Where Temple's bound loses for ¹A₁, ³A₁ and ³B₂ in He₃⁴⁺ beside a charge −1/2 (60° rhombus, R = 1.25 bohr)

Two electrons move in the continuum around fixed point charges: He(1), He(2), X and He(3) go round a rhombus of side R, whose angle at He(1) is 60°, where R = 1.25. In atomic units Ĥ = h₁ + h₂ + 1/r₁₂, with h = −∇²/2 − 2/r_He(1) − 2/r_He(2) + (1/2)/r_X − 2/r_He(3). Energies omit the Coulomb energy among the centres, −2·1/1.25 + 3·4/1.25 − 1/2.165 ≈ 7.538. The point group is C2v, with He(1) at (0, 0, 0.83), He(2) at (0, 0.63, −0.25), X at (0, 0, −1.33) and He(3) at (0, −0.63, −0.25). In each of the sectors ¹A₁ (totally symmetric), ³A₁ and ³B₂ (transforming like y), the levels are E₀ ≤ E₁ ≤ …, with each multiplet counted once. How is a trial function's residual spread over kinetic energy, and what does weighting it gain?

Bounds are rounded outwards (lower ones and ρ down, upper ones up), and gaps and percentages come from the printed numbers. Gaps, w and w·m are rounded up, and shares of ‖r‖² down.

Certified lower bounds on the levels of h include −5.628 (1a₁), −3.960 (2a₁), −3.940 (1b₂), −2.182 (3a₁), −1.939 (2b₂) and −1.762 (4a₁). Their sums bound the levels of Ĥ, as the repulsion is positive. Bazley's projection, 1/r₁₂ ≥ (Q r₁₂ Q)⁻¹ with Q spanned by the pairs of 38 orbitals, restores part of it:

sector | some low configurations without repulsion | Bazley's E₀ ≥ | Bazley's E₁ ≥
¹A₁ | (1a₁)² −11.256, 1a₁ 2a₁ −9.588, (2a₁)² −7.920 | −10.197 | −8.480
³A₁ | 1a₁ 2a₁ −9.588, 1a₁ 3a₁ −7.810, 1a₁ 4a₁ −7.390 | −8.842 | −7.279
³B₂ | 1a₁ 1b₂ −9.568, 2a₁ 1b₂ −7.900, 1a₁ 2b₂ −7.567 | −8.830 | −7.191

For a normalized ψ of K symmetrized correlated Gaussians, λ = ⟨Ĥ⟩ is an upper bound and r = (Ĥ − λ)ψ is the residual. If λ < ρ ≤ E₁, then (Ĥ − E₀)(Ĥ − ρ) ≥ 0, which gives Temple's E₀ ≥ λ − ‖r‖²/(ρ − λ). Even with half its kinetic energy, h is certified to stay above −7.8. So with T the electrons' kinetic energy and any s > 0, Ĥ + c ≥ (T + s)/2 for c = 15.6 + s/2. Dividing the product by Ĥ + c discounts the residual's short wavelengths, and gives the weighted bound E₀ ≥ λ − μ(ρ + c)/(ρ − λ) for a certified μ ≥ 2⟨r|(T + s)⁻¹|r⟩. Both norms are rounded up far enough to cover the rounding of λ.

Both norms come from m(t) = ⟨r|exp(−tT)|r⟩, in which kinetic energies above about 1/t are damped: ‖r‖² = m(0), and μ must be at least 2∫exp(−st)m(t)dt over t > 0. That integrand is convex, so trapezoids overestimate it, and any μ ≥ Σ w·m will do. The weight w is exp(−st) times the lengths of the intervals beside t, with 2/s for the unbounded one. Each sector's first table has m for several bases, and that sum for the largest, all rounded up. Its second compares some smaller bases' gaps with their error, estimated by the height δ of their λ above the best one.

¹A₁ has ρ = −8.48, s = 2 and c = 16.6:

t | m, K = 16 | m, K = 64 | m, K = 256 | w | w·m
0 | 3.15 | 0.721 | 0.133 | 5.00×10⁻⁶ | 6.65×10⁻⁷
5×10⁻⁶ | not computed | not computed | 0.00887 | 2.00×10⁻⁵ | 1.78×10⁻⁷
2×10⁻⁵ | not computed | 0.180 | 0.00343 | 9.50×10⁻⁵ | 3.26×10⁻⁷
0.0001 | not computed | 0.0708 | 0.00106 | 0.000480 | 5.09×10⁻⁷
0.0005 | 0.721 | 0.0254 | 0.000358 | 0.00190 | 6.81×10⁻⁷
0.002 | 0.310 | 0.00833 | 0.000140 | 0.00947 | 1.33×10⁻⁶
0.01 | 0.105 | 0.00240 | 3.71×10⁻⁵ | 0.0471 | 1.75×10⁻⁶
0.05 | 0.0205 | 0.000490 | 5.50×10⁻⁶ | 0.172 | 9.46×10⁻⁷
0.2 | 0.00345 | 6.30×10⁻⁵ | 5.02×10⁻⁷ | 0.637 | 3.20×10⁻⁷
1 | 0.000236 | 4.65×10⁻⁶ | 1.41×10⁻⁸ | 0.244 | 3.45×10⁻⁹

The sum is at most 6.71×10⁻⁶. With μ = 6.71×10⁻⁶ and λ = −10.1496083 the gap is 6.71×10⁻⁶·8.12/1.6696083 ≤ 0.0000327, against Temple's 0.133/1.6696083 ≤ 0.0797. So E₀ ∈ [−10.1496410, −10.1496083].

K | λ | δ | ‖r‖² | μ | Temple gap/δ | weighted gap/δ
4 | −10.065 | 0.0846 | 8.50 | 0.191 | 63 | 12
8 | −10.120 | 0.0296 | 4.95 | 0.0698 | 102 | 12
16 | −10.1431 | 0.00651 | 3.15 | 0.0167 | 291 | 13
32 | −10.1484 | 0.00121 | 1.61 | 0.00310 | 798 | 12
64 | −10.14945 | 0.000158 | 0.721 | 0.000432 | 2733 | 13

³A₁ has ρ = −7.279, s = 5 and c = 18.1:

t | m, K = 16 | m, K = 64 | m, K = 256 | w | w·m
0 | 3.57 | 0.826 | 0.163 | 5.00×10⁻⁶ | 8.15×10⁻⁷
5×10⁻⁶ | not computed | not computed | 0.00920 | 2.00×10⁻⁵ | 1.84×10⁻⁷
2×10⁻⁵ | not computed | 0.196 | 0.00370 | 9.50×10⁻⁵ | 3.52×10⁻⁷
0.0001 | not computed | 0.0664 | 0.00137 | 0.000480 | 6.58×10⁻⁷
0.0005 | 0.825 | 0.0245 | 0.000537 | 0.00190 | 1.03×10⁻⁶
0.002 | 0.351 | 0.0102 | 0.000233 | 0.00941 | 2.20×10⁻⁶
0.01 | 0.132 | 0.00340 | 7.50×10⁻⁵ | 0.0457 | 3.43×10⁻⁶
0.05 | 0.0292 | 0.000648 | 1.42×10⁻⁵ | 0.148 | 2.11×10⁻⁶
0.2 | 0.00423 | 7.52×10⁻⁵ | 1.65×10⁻⁶ | 0.203 | 3.35×10⁻⁷

The sum is at most 1.12×10⁻⁵. With μ = 1.12×10⁻⁵ and λ = −8.8263719 the gap is 1.12×10⁻⁵·10.821/1.5473719 ≤ 0.0000784, against Temple's 0.163/1.5473719 ≤ 0.106. So E₀ ∈ [−8.8264503, −8.8263719].

K | λ | δ | ‖r‖² | μ | Temple gap/δ | weighted gap/δ
2 | −8.506 | 0.320 | 12.7 | 0.486 | 32 | 13
4 | −8.721 | 0.105 | 9.10 | 0.163 | 60 | 12
8 | −8.793 | 0.0334 | 7.41 | 0.0639 | 147 | 14
32 | −8.8249 | 0.00147 | 2.18 | 0.00300 | 959 | 14
64 | −8.82616 | 0.000212 | 0.826 | 0.000477 | 2518 | 16

³B₂ has ρ = −7.191, s = 5 and c = 18.1:

t | m, K = 16 | m, K = 64 | m, K = 256 | w | w·m
0 | 3.70 | 0.792 | 0.121 | 5.00×10⁻⁶ | 6.05×10⁻⁷
5×10⁻⁶ | not computed | not computed | 0.00683 | 2.00×10⁻⁵ | 1.37×10⁻⁷
2×10⁻⁵ | not computed | 0.201 | 0.00231 | 9.50×10⁻⁵ | 2.20×10⁻⁷
0.0001 | not computed | 0.0657 | 0.000798 | 0.000480 | 3.84×10⁻⁷
0.0005 | 0.865 | 0.0183 | 0.000307 | 0.00190 | 5.84×10⁻⁷
0.002 | 0.276 | 0.00678 | 0.000137 | 0.00941 | 1.29×10⁻⁶
0.01 | 0.0764 | 0.00222 | 4.38×10⁻⁵ | 0.0457 | 2.01×10⁻⁶
0.05 | 0.0205 | 0.000452 | 7.44×10⁻⁶ | 0.148 | 1.11×10⁻⁶
0.2 | 0.00306 | 5.30×10⁻⁵ | 7.67×10⁻⁷ | 0.203 | 1.56×10⁻⁷

The sum is at most 6.50×10⁻⁶. With μ = 6.50×10⁻⁶ and λ = −8.8138965 the gap is 6.50×10⁻⁶·10.909/1.6228965 ≤ 0.0000437, against Temple's 0.121/1.6228965 ≤ 0.0746. So E₀ ∈ [−8.8139402, −8.8138965].

K | λ | δ | ‖r‖² | μ | Temple gap/δ | weighted gap/δ
2 | −8.565 | 0.249 | 10.7 | 0.322 | 31 | 10
4 | −8.717 | 0.0969 | 8.07 | 0.148 | 55 | 11
8 | −8.778 | 0.0359 | 6.14 | 0.0613 | 108 | 12
16 | −8.8076 | 0.00630 | 3.70 | 0.0133 | 363 | 14
64 | −8.81374 | 0.000157 | 0.792 | 0.000346 | 3109 | 15

At most 2.72 m(t) of ‖r‖² can lie at kinetic energies T < 1/t, so the rest lies higher. That share is shown for the largest basis, using a lower bound on its ‖r‖². The table also gives the factors by which the error and the two norms fall as K grows, and the enclosure's width relative to the ionization energy (the ion's ground energy, from a separate trial function, less this level's upper bound: −5.625 + 10.149 = 4.524 for ¹A₁, −5.625 + 8.826 = 3.201 for ³A₁, −5.625 + 8.813 = 3.188 for ³B₂).

sector | share of ‖r‖² | K | δ falls by | μ by | ‖r‖² by | width | seconds for the largest basis
¹A₁ | 1 − 2.72·0.00887/0.131 ≥ 81% at T > 200000 | 16 → 64 | 41 | 39 | 4.4 | 0.00072% | 110
³A₁ | 1 − 2.72·0.00920/0.162 ≥ 84% at T > 200000 | 8 → 64 | 158 | 134 | 9.0 | 0.0024% | 110
³B₂ | 1 − 2.72·0.00683/0.120 ≥ 84% at T > 200000 | 8 → 64 | 229 | 177 | 7.8 | 0.0014% | 110